Raising a lower bound a few operators at a time: four empty orbitals and two lone pairs of CaBe at 3.95 Å

CaBe, with its nuclei 3.95 Å apart along z. We keep 4 electrons in 6 localized RHF/def2-SVP orbitals, and freeze the other 20. Filled in the mean field: 1 = s(Be), 2 = s(Ca). Empty: 3 = pz(Ca), 4 = px(Ca), 5 = py(Ca), 6 = pz(Be).

Let a_p and b_p remove an up and a down electron from orbital p, and E_pq = a_p†a_q + b_p†b_q. Then H = Σ h_pq E_pq + ½ Σ (pq|rs) (E_pq E_rs − δ_qr E_ps) is defined by these rounded integrals, with h_pq = h_qp and (pq|rs) = (qp|rs) = (rs|pq). Any others are set to zero. That can drop small repulsion integrals. With that and the rounding, this H is only a model of the active space. Energies are in millihartree.
h11 = −908, h22 = −674, h33 = −564, h44 = −552, h55 = −552, h66 = −766, h12 = −44, h13 = 25, h16 = 48, h23 = −67, h26 = 46, h36 = 28
(11|11) = 335, (11|22) = 134, (11|33) = 151, (11|44) = 126, (11|55) = 126, (11|66) = 338, (22|22) = 213, (22|33) = 209, (22|44) = 217, (22|55) = 217, (22|66) = 139, (33|33) = 224, (33|44) = 204, (33|55) = 204, (33|66) = 155, (44|44) = 241, (44|55) = 211, (44|66) = 131, (55|55) = 241, (55|66) = 131, (66|66) = 369
(12|12) = 5, (13|13) = 12, (16|16) = 71, (23|23) = 44, (24|24) = 49, (25|25) = 49, (26|26) = 11, (34|34) = 14, (35|35) = 14, (36|36) = 5, (45|45) = 15, (46|46) = 3, (56|56) = 3
(11|12) = 10, (11|13) = −38, (11|16) = −6, (11|23) = 32, (11|26) = −37, (11|36) = 9, (22|12) = 3, (22|13) = 11, (22|16) = −22, (22|23) = 4, (22|26) = 14, (22|36) = 2, (33|12) = 5, (33|13) = 9, (33|16) = −26, (33|23) = −4, (33|26) = 8, (33|36) = 2, (44|13) = 11, (44|16) = −20, (44|23) = 4, (44|26) = 18, (44|36) = 3, (55|13) = 11, (55|16) = −20, (55|23) = 4, (55|26) = 18, (55|36) = 3, (66|12) = 10, (66|13) = −39, (66|16) = −5, (66|23) = 32, (66|26) = −41, (66|36) = 11
(12|16) = −14, (12|23) = 9, (12|26) = −3, (12|36) = 2, (13|16) = −3, (13|26) = 8, (13|36) = −3, (14|24) = −2, (14|34) = 2, (15|25) = −2, (15|35) = 2, (16|23) = −7, (16|36) = −12, (23|26) = −6, (23|36) = 4, (24|34) = 4, (24|46) = 11, (25|35) = 4, (25|56) = 11

E₀ is the lowest energy of this finite-basis H for 4 electrons with total spin 0. ⟨H⟩ is linear in the moments γ_pq = ⟨E_pq⟩ and Γ(pq|rs) = ⟨E_pq E_rs⟩ − δ_qr γ_ps, the spin-free one- and two-electron reduced density matrices (RDMs). As H is real, we can take the state to be real, with γ_pq = γ_qp and Γ(pq|rs) = Γ(rs|pq) = Γ(qp|sr). Minimizing ⟨H⟩ over all values of the moments that meet a chosen set of necessary conditions is a semidefinite program, and gives a lower bound (the variational 2-RDM method, or bootstrap).

Our operators are the excitations E_pq, the triplet excitations M_pq = √6 b_p†a_q, the singlet pairs S_pq = b_q a_p + b_p a_q, the triplet pairs T_pq = √6 a_q a_p, the hole pairs S† and T†, and c_p = √2 a_p and c†. The square roots only clear fractions. Averaging a state over all directions of its spin leaves γ and Γ unchanged, so we always do so, for trial states too. Then γ and Γ determine the averages of our operators' products. Normal ordering gives
⟨E_pq†E_rs⟩ = δ_pr γ_qs + Γ(qp|rs)
⟨S_pq†S_rs⟩ = Γ(pr|qs) + Γ(ps|qr)
⟨T_pq†T_rs⟩ = Γ(pr|qs) − Γ(ps|qr)
For holes, add 2δ_pq w_rs + 2δ_rs w_pq − δ_ps w_rq − δ_rq w_ps to each Γ(pq|rs), where w = δ − γ.

The N-representability conditions that we impose are:
- Sum rules, two for the number of electrons and one for the total spin: Σ γ_pp = 4, Σ_r Γ(pq|rr) = 3γ_pq and Σ_r Γ(pr|rq) = 0.
- Box bounds: 0 ≤ γ_pp ≤ 2, 0 ≤ Γ(pp|qq) ≤ 4, and any other γ is within ±1 and Γ within ±2.
- ⟨A†A⟩ ≥ 0 for each single operator A above.
- The square O†O has ⟨O†O⟩ ≥ 0 for every real combination O of the operators in a chosen basis, so that their moment matrix ⟨A†B⟩ is positive semidefinite. It has a block for each type of operator, and the constant 1 counts as type E. Complete blocks give the P (S, T), Q (S†, T†) and G (E, M) conditions.

This H is small enough to diagonalize, so we do that first. To make a trial state, we take the main kets of the exact lowest state, and optimize and round their amplitudes. This trial state, which we don't normalize, gives an upper bound. In its kets, pq creates the singlet pair a_p†b_q† + a_q†b_p†, and pp creates a_p†b_p†.
ψ = 200|11 22⟩ − 44|22 66⟩ − 33|11 44⟩ − 33|11 55⟩ − 28|11 33⟩ − 10|13 26⟩ + 8|11 36⟩ + 7|22 36⟩ + 7|44 66⟩ + 7|55 66⟩ + 6|33 66⟩ − 4|11 66⟩ − 4|12 66⟩ − 3|12 33⟩ − 3|12 44⟩ − 3|12 55⟩ − 3|22 33⟩ − 2|16 23⟩ − 2|26 44⟩ − 2|26 55⟩
Its energy is U ≈ −2130.873, and its correlation energy, counted from its first ket, is 41. The orbitals hold 1.89, 1.85, 0.05, 0.05, 0.05 and 0.11 electrons. By the gap we mean U minus the lower bound, and by a gain or loss a rise or fall of the lower bound. We also solve with complete blocks beforehand, and use that bound and E₀ to judge our progress and decide when to stop.

We start with the operators that come nearest to annihilating ψ, those whose ⟨A†A⟩ in ψ is under 0.1 times its average over all states with this number and spin:
Block E: E13, E14, E15, E23, E24, E25, E26, E33, E34, E35, E43, E45, E53, E54, E63, E64, E65
Block M: M11, M13, M14, M15, M22, M23, M26, M33, M44, M55, M63, M66
Block S: S16, S23, S24, S25, S34, S35, S36, S45, S46, S56
Block S†: S12†, S16†
Block T: all but T12, T13, T14, T15 and T26
Block T†: T12†, T16†
Block c: c3, c4, c5
Block c†: c1†
The bound is then −3561.

At each step we look for single operators or small groups that would rule out the current minimizer, and shortlist them, mainly by cheap estimates that use ψ. We try each candidate by solving again, and keep the one that raises the bound most per operator. Those that we show or work through are picked afterwards: the winner, and a sample that favours large gains and violations. Choices are made before rounding, and ties or very near ties are broken arbitrarily. Gains, losses and computed bounds follow from the rounded gaps, so a very small gain or loss shows as zero. Moments, matrix entries, weights and other diagnostics are each rounded from unrounded values, so they can disagree in the last digits, or show as zero when small. Numbers are computed in floating point unless they are called proved. Proved bounds are rounded outwards, and the windows between them come from the printed numbers, as do percentages. By the minimizer we mean the optimal moments, taken near their analytic centre if they aren't unique.

In tables, O combines the new operators, and perhaps some already in the basis, so that its square has a negative average at the minimizer.

Steps 1 to 9, showing only what we keep:
step | gap | add | O | ⟨O†O⟩ | in ψ | gain
1 | 1430 | M12, M36, M61 | M61 − 0.8 M66 + 0.7 M36 + 0.6 M12 | −31 | 5.8 | 494
2 | 936 | M16 | M16 − M61 | −6.4 | 3.5 | 117
3 | 819 | M62 | M62 − 0.9 M26 | −10 | 5.1 | 141
4 | 678 | E42 | E64 + 0.9 E42 | −2.9 | 1.5 | 112
5 | 566 | E52 | E52 + 0.9 E25 − 0.8 E15 | −5.9 | 1.3 | 123
6 | 443 | M32 | M23 − 0.8 M32 | −7.3 | 2.4 | 89
7 | 354 | M31 | M13 − 0.9 M31 | −8.6 | 4.4 | 36
8 | 318 | S11†, S22†, S66† | S11† + 0.9 S22† + 0.4 S66† | −8.0 | 0.37 | 72
9 | 246.4 | M21 | M21 − 0.7 M22 + 0.6 M26 | −2.5 | 0.37 | 30.7

Step 10. The gap is 215.7. We try 29 candidates, and show 11.
(a) The minimizer has Γ(46|46) = −2 (0.01 in ψ; coefficient 3 in ⟨H⟩, counting every term with this moment), Γ(56|56) = −2 (0.01 in ψ; coefficient 3 in ⟨H⟩), Γ(44|44) = 0, Γ(45|45) = −0.44, Γ(55|55) = 0 and Γ(66|66) = 0. For O = S66 + 0.8 S44 + 0.8 S55,
⟨O†O⟩ = 2Γ(66|66) + 1.28Γ(44|44) + 1.28Γ(55|55) + 3.2Γ(46|46) + 3.2Γ(56|56) + 2.56Γ(45|45) = 0.00 + 0.00 + 0.00 − 6.40 − 6.40 − 1.13 = −13.93, against 0.5 in ψ.
Adding S44, S55 and S66 gains 28.1, and separately they gain 0.4, 0.4 and 8.2.
(b) The minimizer has γ66 = 0.82 (0.11 in ψ) and γ44 = 0.44. For O = S66† + 0.8 S44†,
⟨O†O⟩ = [4 − 4γ66 + 2Γ(66|66)] + 0.64[4 − 4γ44 + 2Γ(44|44)] + 3.2Γ(46|46) = 0.72 + 1.43 − 6.40 = −4.25, against 6.3 in ψ.
Adding S44† gains 5.1.
(c) The minimizer has Γ(11|22) = 1.45 (3.51 in ψ) and Γ(11|26) = 0.70 (0.00 in ψ; coefficient −74 in ⟨H⟩). For A = T16, B = T12 and C = T36,
⟨A†A⟩ = Γ(11|66) − Γ(16|61) = 0.03
⟨A†B⟩ = Γ(11|26) − Γ(12|61) = 1.11, ⟨B†B⟩ = Γ(11|22) − Γ(12|21) = 1.87
⟨A†C⟩ = Γ(13|66) − Γ(16|63) = 0.10, ⟨B†C⟩ = Γ(13|26) − Γ(16|23) = −1.28, ⟨C†C⟩ = Γ(33|66) − Γ(36|63) = 0.38
So O = A − 0.8B − 0.8C has ⟨O†O⟩ = −2.1, against 3.1 in ψ.
Adding T12 gains 16.4.
Gains from other candidates: E46 → 6.5; E56 → 6.5; E62 → 4.0; S44 and S66 → 15.1; S44† and S55† → 15.6; S55† → 5.1; T14 → 0.1; T26† → 2.0.
We keep T12, which takes a triplet pair from s(Be) and s(Ca).

The dual solution is a certificate: it writes ⟨H⟩ as the bound plus nonnegative terms, such as weighted squares. A term's slack is its value in ψ, so the slacks add up to the gap and show where the bound, or ψ, falls short. In a tight certificate, an operator's square can therefore have a large weight only if the operator nearly annihilates ψ. A certificate's split into squares isn't unique, so squares that we quote in different places can come from different splits.

Step 11. The gap is 199.3. We try 34 candidates, and show 8.
Terms with most slack, taking at most one from each block: the square of M62 − 0.91 M12 + 0.9 M23 − 0.62 M22 + … with weight 8.1 has 57; the square of S11† + 0.7 S66† + 0.39 S16† + 0.27 S22† + … with weight 27 has 24.
The off-diagonal moments that lower the minimizer's energy most, relative to ψ, are Γ(11|13) = 0.32 (0.00 in ψ; coefficient −76 in ⟨H⟩), Γ(26|66) = 0.26 (0.00 in ψ; coefficient −82 in ⟨H⟩) and γ12 = 0.25 (0.03 in ψ; coefficient −88 in ⟨H⟩).
The minimizer has Γ(46|46) = −2 (0.01 in ψ; coefficient 3 in ⟨H⟩), Γ(56|56) = −2 (0.01 in ψ; coefficient 3 in ⟨H⟩), γ66 = 0.79 (0.11 in ψ), γ44 = 0.40, γ55 = 0.40, Γ(44|44) = 0, Γ(45|45) = −0.40, Γ(55|55) = 0 and Γ(66|66) = 0. For O = S66† + 0.7 S44† + 0.7 S55†,
⟨O†O⟩ = [4 − 4γ66 + 2Γ(66|66)] + 0.49[4 − 4γ44 + 2Γ(44|44)] + 0.49[4 − 4γ55 + 2Γ(55|55)] + 2.8Γ(46|46) + 2.8Γ(56|56) + 1.96Γ(45|45) = 0.84 + 1.18 + 1.18 − 5.60 − 5.60 − 0.78 = −8.78, against 7.7 in ψ.
Adding S44† and S55† gains 19.7, and separately they gain 5.7 and 5.7.
Other candidates:
add | O | ⟨O†O⟩ | in ψ | gain
E11, E22, E44, E66 | E22 − 0.9 E11 + 0.8 E44 − 0.8 E66 | −2.4 | 0.21 | 54.8
E11, E22, E66 | E22 − 0.8 E11 − 0.6 E66 | −1.1 | 0.36 | 34.3
E56 | E65 + 0.9 E56 | −2.7 | 0.14 | 7.8
E66 | E63 + 0.7 E66 − 0.5 E13 − 0.5 E33 | −0.20 | 0.11 | 0.9
S44, S55, S66 | S66 + 0.8 S44 + 0.8 S55 | −14 | 0.5 | 25.8
S44† | S66† + 0.8 S44† | −4.0 | 6.3 | 5.7
S55† | S66† + 0.8 S55† | −4.0 | 6.3 | 5.7
We keep E11, E22, E44 and E66. The sum E11 + E66 counts the electrons in s(Be) and pz(Be) together, and that number fluctuates much less than its parts: its variance is 0.0094 in ψ, against 0.19 for E11 alone. The new certificate has E11 in the square of E66 − 0.95 E22 + 0.85 E11 + 0.51 E23 + …, with weight 29, and its cross terms with E11 supply 25 of the coefficient 64 of Γ(11|23) in ⟨H⟩.

Step 12. The gap is 144.5. We try 30 candidates.
Off the diagonal, the energy is lowered most by Γ(25|25) = −0.81 (−0.30 in ψ; coefficient 49 in ⟨H⟩), γ12 = 0.30 (0.03 in ψ; coefficient −88 in ⟨H⟩), Γ(11|13) = 0.28 (0.00 in ψ; coefficient −76 in ⟨H⟩) and Γ(26|66) = 0.20 (0.00 in ψ; coefficient −82 in ⟨H⟩).
As a check, we then solve for each operator not yet in block E, with these gains: the constant → 73.2; E12 → 6.5; E16 → 0.9; E21 → 6.4; E31 → 3.3; E32 → 3.7; E36 → 2.0; E41 → 0.5; E46 → 6.3; E51 → 0.3; E55 → 73.2; E56 → 7.8; E61 → 0.5; E62 → 3.7.
And for each not yet in block M: M24 → 0.2; M25 → 3.2; M34 → 0.1; M35 → 7.0; M41 → 0.0; M42 → 0.1; M43 → 0.0; M45 → 0.0; M46 → 0.0; M51 → 0.0; M52 → 3.9; M53 → 0.3; M54 → 0.0; M56 → 0.0; M64 → 0.0; M65 → 0.1.
And for each not yet in block S: S11 → 1.2; S12 → 2.4; S13 → 2.1; S14 → 0.1; S15 → 6.4; S22 → 0.0; S26 → 1.5; S33 → 0.8; S44 → 0.1; S55 → 0.4; S66 → 2.5.
The best of these is also the best of our candidates. We keep the constant.

Step 13. The gap is 71.3. We try 30 candidates, and show 8.
Terms with most slack: the square of M23 − 0.39 M32 + 0.36 M11 + 0.27 M16 + … with weight 17 has 8; the square of E25 + 0.45 E65 + 0.41 E52 − 0.11 E15 + … with weight 58 has 7.
Off the diagonal, the energy is lowered most by Γ(11|26) = 0.39 (0.00 in ψ; coefficient −74 in ⟨H⟩), Γ(16|61) = −0.22 (−0.01 in ψ; coefficient 71 in ⟨H⟩) and γ12 = 0.19 (0.03 in ψ; coefficient −88 in ⟨H⟩).
The minimizer has Γ(12|23) = −0.30 (0.00 in ψ; coefficient 18 in ⟨H⟩) and Γ(12|44) = 0.21 (0.01 in ψ; coefficient 0 in ⟨H⟩). For A = E23, B = E21 and C = E44,
⟨A†A⟩ = γ33 + Γ(23|32) = 0.13
⟨A†B⟩ = γ13 + Γ(12|23) = −0.35, ⟨B†B⟩ = γ11 + Γ(12|21) = 0.45
⟨A†C⟩ = Γ(23|44) = 0.00, ⟨B†C⟩ = Γ(12|44) = 0.21, ⟨C†C⟩ = γ44 + Γ(44|44) = 0.14
So O = A + 0.8B − 0.6C has ⟨O†O⟩ = −0.29, against 0.16 in ψ.
Adding E21 gains 7.8.
Other candidates:
add | O | ⟨O†O⟩ | in ψ | gain
E12 | E12 + 0.8 E22 + 0.8 E63 − 0.7 E11 | −0.45 | 0.29 | 5.1
E56 | E65 + 0.9 E56 | −3.1 | 0.14 | 6.5
M46, M64 | M64 − 0.9 M46 | −10 | 0.4 | 5.4
M56, M65 | M65 − 0.9 M56 | −10 | 0.4 | 5.4
S11 | S23 + 0.1 S11 | −0.024 | 0.042 | 0.9
S44, S66 | S44 + S66 | −7.8 | 0.31 | 6.6
S13† | S11† − 0.7 S13† + 0.4 S66† | −0.17 | 0.19 | 3.9
We keep E21, which moves an electron from s(Be) to s(Ca).

Step 14. The gap is 63.5. We try 30 candidates, and show 6.
The minimizer has Γ(56|56) = −2 (0.01 in ψ; coefficient 3 in ⟨H⟩), Γ(55|55) = 0 and Γ(66|66) = 0.09. For O = S55 + S66,
⟨O†O⟩ = 2Γ(55|55) + 2Γ(66|66) + 4Γ(56|56) = 0.00 + 0.18 − 8.00 = −7.82, against 0.31 in ψ.
Adding S55 and S66 gains 6.9, and separately they gain 0.2 and 0.7.
Other candidates:
add | O | ⟨O†O⟩ | in ψ | gain
E46 | E64 + 0.9 E46 | −3.2 | 0.14 | 6.8
E56 | E65 + 0.9 E56 | −3.2 | 0.14 | 6.8
M46, M64 | M64 − 0.9 M46 | −10 | 0.4 | 5.6
M56, M65 | M65 − 0.9 M56 | −10 | 0.4 | 5.6
S33† | S11† + 0.7 S22† + 0.4 S33† + 0.4 S66† | −0.45 | 0.58 | 2.7
We keep E46, which moves an electron from pz(Be) to px(Ca). The new certificate has E46 in the square of E24 + 0.34 E64 + 0.33 E42 + 0.19 E46 + …, with weight 23, and its cross terms with E46 supply all of the coefficient 3 of Γ(46|46) in ⟨H⟩.

Step 15. The gap is 56.7. We try 30 candidates, and show 10.
Slack in each block or other part of the certificate, leaving out any that rounds to zero: box bounds 8, single operators 2, E 19, M 22, S† 3, T 3.
(a) The minimizer has Γ(13|26) = −0.552 (−0.16 in ψ; coefficient 16 in ⟨H⟩), Γ(13|44) = −0.088 (0.00 in ψ; coefficient 22 in ⟨H⟩), γ22 = 1.50, γ33 = 0.244, γ44 = 0.119, Γ(13|31) = −0.012, Γ(26|44) = −0.047, Γ(26|62) = 0.10 and Γ(44|44) = 0. For O = E13 + 0.7 E44 + 0.4 E62,
⟨O†O⟩ = [γ33 + Γ(13|31)] + 0.49[γ44 + Γ(44|44)] + 0.16[γ22 + Γ(26|62)] + 1.4Γ(13|44) + 0.8Γ(13|26) + 0.56Γ(26|44) = 0.232 + 0.058 + 0.256 − 0.123 − 0.442 − 0.026 = −0.045, against 0.22 in ψ.
Adding E62 gains 7.4.
(b) The minimizer has Γ(56|56) = −2 (0.01 in ψ; coefficient 3 in ⟨H⟩), γ55 = 0.12, γ66 = 0.33 and Γ(56|65) = 0.02. For O = E65 + 0.9 E56,
⟨O†O⟩ = [γ55 + Γ(56|65)] + 0.81[γ66 + Γ(56|65)] + 1.8Γ(56|56) = 0.14 + 0.28 − 3.60 = −3.18, against 0.14 in ψ.
Adding E56 gains 7.6.
(c) The minimizer has Γ(16|32) = 0.13 (−0.02 in ψ; coefficient −14 in ⟨H⟩) and Γ(16|61) = −0.22 (−0.01 in ψ; coefficient 71 in ⟨H⟩). For A = E23, B = E16 and C = E21,
⟨A†A⟩ = γ33 + Γ(23|32) = 0.14
⟨A†B⟩ = Γ(16|32) = 0.13, ⟨B†B⟩ = γ66 + Γ(16|61) = 0.11
⟨A†C⟩ = γ13 + Γ(12|23) = −0.19, ⟨B†C⟩ = Γ(12|16) = 0.07, ⟨C†C⟩ = γ11 + Γ(12|21) = 0.39
So O = A − 0.9B + 0.5C has ⟨O†O⟩ = −0.16, against 0.18 in ψ.
Adding E16 gains 2.1.
Gains from other candidates: M56 and M65 → 5.7; S22 and S44 → 6.3; S55 and S66 → 7.3; S23† → 1.9; S33† → 2.9; S55† → 3.0; T13 and T26 → 2.6.
We keep E56, which moves an electron from pz(Be) to py(Ca).

Step 16. The gap is 49.1. We try 30 candidates, and show 9.
Off the diagonal, the energy is lowered most by Γ(11|26) = 0.32 (0.00 in ψ; coefficient −74 in ⟨H⟩), Γ(16|61) = −0.23 (−0.01 in ψ; coefficient 71 in ⟨H⟩) and Γ(26|66) = 0.14 (0.00 in ψ; coefficient −82 in ⟨H⟩).
add | O | ⟨O†O⟩ | in ψ | gain
E16 | E23 − 0.9 E16 + 0.5 E21 | −0.15 | 0.18 | 1.7
E32 | E23 + 0.3 E21 + 0.3 E32 | −0.12 | 0.065 | 5.7
E62 | E13 + 0.7 E44 + 0.5 E63 + 0.4 E62 | −0.12 | 0.23 | 8.6
S12 | S16 − 0.4 S36 − 0.2 S12 | −0.036 | 0.062 | 1.5
S22, S33, S55 | S55 + 0.9 S33 + 0.6 S22 | −2.0 | 0.36 | 11.0
S66 | S23 + 0.5 S66 | −0.081 | 0.051 | 1.2
S26† | S11† + 0.4 S66† − 0.3 S26† | −0.017 | 0.14 | 0.1
S33† | S11† + 0.7 S22† + 0.4 S33† + 0.4 S66† | −0.46 | 0.58 | 2.8
T14 | T24 − 0.5 T14 | −0.060 | 0.025 | 0.1
We keep E62, which moves an electron from s(Ca) to pz(Be).

Step 17. The gap is 40.5. We try 31 candidates, and show 10.
Slack by part: box bounds 2.1, single operators 2.1, E 17.4, M 15.5, S 0.5, S† 1.6, T 1.3.
add | O | ⟨O†O⟩ | in ψ | gain
E16, E32, E61 | E16 − E23 − 0.5 E32 + 0.4 E61 | −1.0 | 0.25 | 13.0
E32 | E23 + 0.3 E32 | −0.082 | 0.052 | 4.6
E32, E61 | E23 + 0.3 E32 − 0.2 E61 | −0.19 | 0.11 | 8.3
S22, S33, S44 | S44 + 0.9 S33 + 0.6 S22 | −1.9 | 0.36 | 10.4
S22, S33, S44, S55 | S33 + S44 + S55 + 0.8 S22 | −4.8 | 0.43 | 19.7
S22, S33, S55 | S55 + 0.9 S33 + 0.6 S22 | −1.9 | 0.36 | 10.4
S33 | S23 − 0.4 S33 | −0.039 | 0.016 | 0.5
S33† | S22† + 0.5 S11† + 0.4 S33† | −0.30 | 0.55 | 2.7
S36† | S11† + 0.3 S66† − 0.2 S36† | −0.036 | 0.060 | 1.2
T26 | T26 + 0.7 T23 | −0.11 | 0.20 | 0.5
We keep S22, S33, S44 and S55.

Step 18. The gap is 20.79. We try 30 candidates, and show 9.
Off the diagonal, the energy is lowered most by Γ(16|61) = −0.12 (−0.01 in ψ; coefficient 71 in ⟨H⟩), Γ(23|23) = −0.42 (−0.26 in ψ; coefficient 44 in ⟨H⟩), Γ(11|23) = −0.11 (0.00 in ψ; coefficient 64 in ⟨H⟩) and Γ(26|66) = 0.07 (0.00 in ψ; coefficient −82 in ⟨H⟩).
add | O | ⟨O†O⟩ | in ψ | gain
E16, E32 | E16 − E23 − 0.5 E32 | −0.45 | 0.32 | 7.02
E16, E61 | E16 − 0.9 E23 + 0.5 E61 | −0.46 | 0.17 | 8.59
E31 | E13 + 0.4 E26 + 0.3 E31 + 0.3 E62 | −0.10 | 0.20 | 3.39
S11 | S33 + 0.3 S22 + 0.2 S11 | −0.16 | 0.23 | 2.10
S14 | S34 + 0.4 S14 | −0.0073 | 0.0077 | 0.06
S15 | S35 + 0.4 S15 | −0.0073 | 0.0077 | 0.06
S26 | S44 + S55 + 0.6 S26 + 0.4 S22 | −0.11 | 0.047 | 1.12
S33† | S11† + 0.7 S22† + 0.3 S33† + 0.3 S66† | −0.40 | 0.29 | 2.33
T13, T26 | T13 + T26 | −0.39 | 0.32 | 1.61
We keep E16 and E61. To see why E16 and E61 go together, note that E16|22 66⟩ = E61|11 22⟩. These kets have amplitudes −44 and 200 in ψ, so they cancel in E16 + 0.22 E61. Its square averages to 0.0050 in ψ, against 0.10 for E16 alone. The new certificate has E61 in the square of E16 + 0.28 E61 − 0.27 E23 − 0.44 + …, with weight 84, and its cross terms with E61 supply 47 of the coefficient 71 of Γ(16|16) in ⟨H⟩.

Step 19. The gap is 12.20. We try 30 candidates, and show 9.
Slack by part: E 3.9, M 7.1, S 0.9, S† 0.2, T 0.1.
Terms with most slack: the square of M13 + 0.62 M63 − 0.54 M26 − 0.51 M21 + … with weight 11 has 3.5; the square of E66 + 0.95 E11 − 0.31 E13 − 1.94 + … with weight 147 has 1.7.
Off the diagonal, the energy is lowered most by Γ(23|23) = −0.39 (−0.26 in ψ; coefficient 44 in ⟨H⟩), Γ(11|23) = −0.06 (0.00 in ψ; coefficient 64 in ⟨H⟩) and γ12 = 0.07 (0.03 in ψ; coefficient −88 in ⟨H⟩).
add | O | ⟨O†O⟩ | in ψ | gain
E31 | E13 − E16 + 0.6 E26 + 0.3 E31 − 0.3 E61 + 0.2 E62 | −0.047 | 0.093 | 2.34
E32 | E23 − 0.9 E16 + 0.3 E32 − 0.3 E61 | −0.13 | 0.048 | 2.32
S11, S66 | S33 + S66 + 0.4 S11 + 0.3 S22 | −0.39 | 0.19 | 1.28
S12 | S44 + S55 − 0.4 S12 + 0.3 S22 | −0.25 | 0.21 | 1.43
S26 | S23 + 0.9 S44 + 0.5 S26 + 0.2 S22 | −0.032 | 0.022 | 0.61
S66 | S44 + S55 + 0.8 S66 + 0.4 S22 | −0.15 | 0.15 | 0.08
S13† | S16† + 0.7 S11† − 0.6 S13† + 0.2 S66† | −0.030 | 0.037 | 0.13
S33† | S11† + 0.6 S22† + 0.3 S66† + 0.2 S33† | −0.18 | 0.16 | 0.81
T13†, T23†, T26† | T16† − 0.9 T13† − 0.4 T23† + 0.4 T26† | −0.11 | 0.21 | 0.26
We keep E31, which moves an electron from s(Be) to pz(Ca).

Step 20. The gap is 9.86. We try 29 candidates, and show 9.
(a) The minimizer has Γ(15|25) = 0.16 (0.03 in ψ; coefficient −4 in ⟨H⟩). For A = E25, B = E52 and C = E51,
⟨A†A⟩ = γ55 + Γ(25|52) = 0.054
⟨A†B⟩ = Γ(25|25) = −0.303, ⟨B†B⟩ = γ22 + Γ(25|52) = 1.79
⟨A†C⟩ = Γ(15|25) = 0.156, ⟨B†C⟩ = γ12 + Γ(15|52) = 0.04, ⟨C†C⟩ = γ11 + Γ(15|51) = 1.82
So O = A + 0.2B − 0.1C has ⟨O†O⟩ = −0.010, against 0.016 in ψ.
Adding E51 gains 0.15.
(b) The minimizer has Γ(13|13) = −0.23 (−0.03 in ψ; coefficient 12 in ⟨H⟩) and Γ(11|11) = 1.82 (1.89 in ψ). For A = S11†, B = S22†, C = S66† and D = S33†,
⟨A†A⟩ = 4 − 4γ11 + 2Γ(11|11) = 0.23
⟨A†B⟩ = 2Γ(12|12) = 0.03, ⟨B†B⟩ = 4 − 4γ22 + 2Γ(22|22) = 0.32
⟨A†C⟩ = 2Γ(16|16) = −0.85, ⟨B†C⟩ = 2Γ(26|26) = −0.41, ⟨C†C⟩ = 4 − 4γ66 + 2Γ(66|66) = 3.60
⟨A†D⟩ = 2Γ(13|13) = −0.46, ⟨B†D⟩ = 2Γ(23|23) = −0.73, ⟨C†D⟩ = 2Γ(36|36) = 0.06, ⟨D†D⟩ = 4 − 4γ33 + 2Γ(33|33) = 3.74
So O = A + 0.6B + 0.3C + 0.2D has ⟨O†O⟩ = −0.15, against 0.16 in ψ.
Adding S33† gains 0.72.
Gains from other candidates: E32 → 2.02; M25, M52 and M56 → 0.02; S12 → 1.11; S55† → 0.00; T13 → 0.01; T26 → 0.13; T13† and T26† → 0.03.
We keep E32, which moves an electron from s(Ca) to pz(Ca). Note that E23|11 33⟩ = E32|11 22⟩. These kets have amplitudes −28 and 200 in ψ, so they cancel in E23 + 0.14 E32. Its square averages to 0.0049 in ψ, against 0.041 for E23 alone. The new certificate has E32 in the square of E23 + 0.6 E11 + 0.2 E32 − 1.27 + …, with weight 42, and its cross terms with E32 supply 16 of the coefficient 44 of Γ(23|23) in ⟨H⟩.

Step 21. The gap is 7.84. We try 28 candidates, and show 7.
Terms with most slack: the square of M11 − 0.86 M63 − 0.77 M13 + 0.72 M21 + … with weight 5.6 has 2.1; the square of E66 + 0.95 E11 + 0.54 E16 − 1.87 + … with weight 86 has 1.1; the square of S11† + 0.34 S16† + 0.31 S22† + 0.29 S66† + … with weight 8.9 has 0.5.
Off the diagonal, the energy is lowered most by γ26 = −0.04 (0.00 in ψ; coefficient 92 in ⟨H⟩), Γ(23|23) = −0.33 (−0.26 in ψ; coefficient 44 in ⟨H⟩), Γ(11|13) = 0.04 (0.00 in ψ; coefficient −76 in ⟨H⟩) and Γ(13|13) = −0.27 (−0.03 in ψ; coefficient 12 in ⟨H⟩).
add | O | ⟨O†O⟩ | in ψ | gain
E12, E36 | E12 + 0.8 E33 − 0.6 E66 − 0.5 E11 + 0.5 E22 + 0.5 E36 | −0.12 | 0.12 | 2.17
E36 | E33 − E63 − 0.9 E66 + 0.7 E21 + 0.7 E36 | −0.036 | 0.24 | 1.28
S12 | S44 + S55 − 0.3 S12 + 0.3 S22 | −0.22 | 0.11 | 1.29
S23† | S11† + 0.4 S23† + 0.3 S12† + 0.3 S22† + 0.3 S66† | −0.020 | 0.078 | 0.11
S33† | S11† + 0.6 S22† + 0.3 S66† + 0.2 S33† | −0.17 | 0.16 | 1.35
T13 | T23 + 0.9 T16 + 0.8 T13 | −0.094 | 0.070 | 0.34
T13†, T26† | T16† − 0.5 T13† + 0.3 T26† | −0.041 | 0.060 | 0.20
We keep S33†, which puts a singlet pair into pz(Ca). The new certificate has S33† in the square of S11† + 0.39 S12† + 0.3 S22† + 0.13 S33† + …, with weight 15, and its cross terms with S33† supply 7.8 of the coefficient 12 of Γ(13|13) in ⟨H⟩.

With 32 operators added, the bound is −2137.36 and the gap is 6.49. We stop here to keep the program small.

Gains from completing one block: E → 2.51; M → 0.80; S → 3.09; S† → 1.16; T → 0.74; T† → 0.18.
Completing every block, which gives all of P, Q and G, would leave a gap of 1.454. Adding the T1 and T2 conditions as well, ⟨O†O + OO†⟩ ≥ 0 for every cubic O, would leave 0.198.

The sum-of-squares certificate for the conditions that we chose, rounded to rational numbers and verified in exact arithmetic, proves E₀ ≥ −2137.37. These are some of its main squares:
weight | operator | slack
141 | E66 + 0.96 E11 − 0.3 E26 − 1.91 + … | 0.8
72 | E16 − 0.25 E23 + 0.24 E61 − 0.14 E63 + … | 0.4
31 | S44 + 0.23 S22 + 0.22 S33 − 0.14 S23 + … | 0.2
30 | S55 + 0.21 S22 + 0.19 S33 − 0.12 S23 + … | 0.1
15 | M16 + 0.53 M13 − 0.45 M33 − 0.29 M22 + … | 0.2
15 | S11† + 0.39 S12† + 0.3 S22† + 0.25 S66† + … | 0.8
The sum E11 + E66 counts the electrons in s(Be) and pz(Be) together, and that number fluctuates much less than its parts: its variance is 0.0094 in ψ, against 0.19 for E66 alone.

With the trial state, we have proved −2137.37 ≤ E₀ ≤ −2130.87, a window of 6.50, or 16% of ψ's correlation energy. Our earlier diagonalization gave E₀ ≈ −2131.07, so the lower bound is off by 6.30 and the upper by 0.20.